Weighted clusters for the SU(5) Heisenberg model on the diamond lattice

SU(5) spins, each with five colours, sit on the infinite diamond lattice. Its 3D cell has two sites (A1, A2), and A2(1,0,0) is A2 shifted by (1,0,0) cells. Each cell's four bonds are equivalent, with J = 1: A1–A2, A1–A2(1,0,0), A1–A2(0,1,0), A1–A2(0,0,−1).
H = Σ J Pᵢⱼ counts each bond once. Pᵢⱼ swaps two sites' colours. Bound the ground-state energy per site, e.

Bounds are rounded outwards (lower ones down, upper ones up), and a tiny safety margin can shift even round values. Gaps and percentages come from the printed numbers.

Let p be the mean of ⟨P⟩ over the bonds. Then e = 2p. The contents of Young diagrams with at most five rows show p ≥ −1 on a bond. Multiplying by 2 gives e ≥ −2.0000.

Any state bounds e from above. These repeat a unit along the given cell vectors, perhaps with commuting or disjoint gates on top, so that interval arithmetic can evaluate them on the infinite lattice.
optimized unit | repeated by | e ≤
two unentangled spins | (1,0,0) (0,1,0) (0,0,1) | 10⁻⁶
two 6-site clusters | (1,0,2) (1,−1,−1) (0,2,0) | −0.6601
two 6-site clusters joined by six 2-site gates | (1,0,2) (1,−1,−1) (0,2,0) | −0.7702

For Anderson's cluster bound, spread one cell's total coupling, 4 for p, over the matching terms in a cluster, to make an operator W. Averaged over its symmetry copies, ⟨W⟩ = 2e in the ground state, so e ≥ λ/2 for its lowest eigenvalue λ. The weights can be tuned, and other terms added with weights that cancel over equivalent places, since neither changes that average. These are three of 9 clusters tried with tuned weights, each the best trade-off of bound and simplicity in its size range:
I, a hexagon: A1, A2, A1(−1,0,0), A2(−1,1,0), A1(−1,1,0), A2(0,1,0)
II, a bond with its six neighbours: A1, A2, A1(−1,0,0), A1(0,−1,0), A1(0,0,1), A2(1,0,0), A2(0,1,0), A2(0,0,−1)
III, a hexagon with three of its twelve neighbours: A1, A2, A1(−1,0,0), A2(−1,1,0), A1(−1,1,0), A2(0,1,0), A1(0,0,1), A2(0,0,−1), A2(−1,0,−1)

The table has certified lower bounds on e, with the number of free weights in brackets. The gap is from a row's best bound to the best trial state's energy, relative to 1.1702, that state's depth below the infinite-temperature energy 0.4.
cluster | sites | bonds | equal weights | tuned weights | added pair terms | added three-site terms | gap | seconds
I | 6 | 6 | −1.6667 | none free | none free | none free | 77% | 0.1
II | 8 | 7 | −1.7256 | −1.5499 (1) | −1.4216 (2) | not run | 56% | 0.5
III | 9 | 9 | −1.6776 | −1.5709 (4) | −1.5014 (16) | not run | 62% | 2
On II, tuned weights close 18% of the gap from −1.7256 and added pair terms 13%. The 8 sites of II beat the 9 of III by 0.0798.

Number the sites of II from 1 to 8. Each row's terms share its weight evenly.
for | terms | equal weight | mean in a ground state of that W | tuned weight
p | 1–2 | 4/7 | −0.205 | 1.5
p | 1–6, 1–7, 1–8, 2–3, 2–4, 2–5 | 24/7 | −0.972 | 2.5
Equal weights let p be −0.972 on 1–6 but −0.205 on the equivalent 1–2. Tuning gives these two terms the weights 0.42 and 1.5, and both means become −0.775 in a mixture of the tuned W's lowest states. For the Young diagrams [2,2,2,1,1], [3,2,1,1,1], [4,1,1,1,1], [2,2,2,2], [4,2,1,1], W's lowest levels are −3.0998, −2.9678, −2.8814, −2.7770, −2.5308, and no other sector goes below the least of them. With these rounded weights, interval Cholesky factorization proves W ≥ −3.0998, so e ≥ −1.5499.

That optimum still tells apart operators that the lattice makes equivalent. Added terms equalize the set below.
added terms | mean beforehand | weight
P on 1–3, 1–4, 1–5, 2–6, 2–7, 2–8 | −0.164 | 0.466
P on 3–4, 3–5, 4–5, 6–7, 6–8, 7–8 | −1.000 | −0.466
The two earlier weights are now 0.755, 3.245. With this rounding, W ≥ −2.8436, so e ≥ −1.4218, a gain of 0.1281. The table's −1.4216 comes from a separate certificate, with the weights tuned to seven decimals.

The best lower bound is the table's entry for II with added pair terms, whose certificate isn't printed. So −1.4216 ≤ e ≤ −0.7702, which is 0.7702 to 1.4216 below the unentangled state's 0.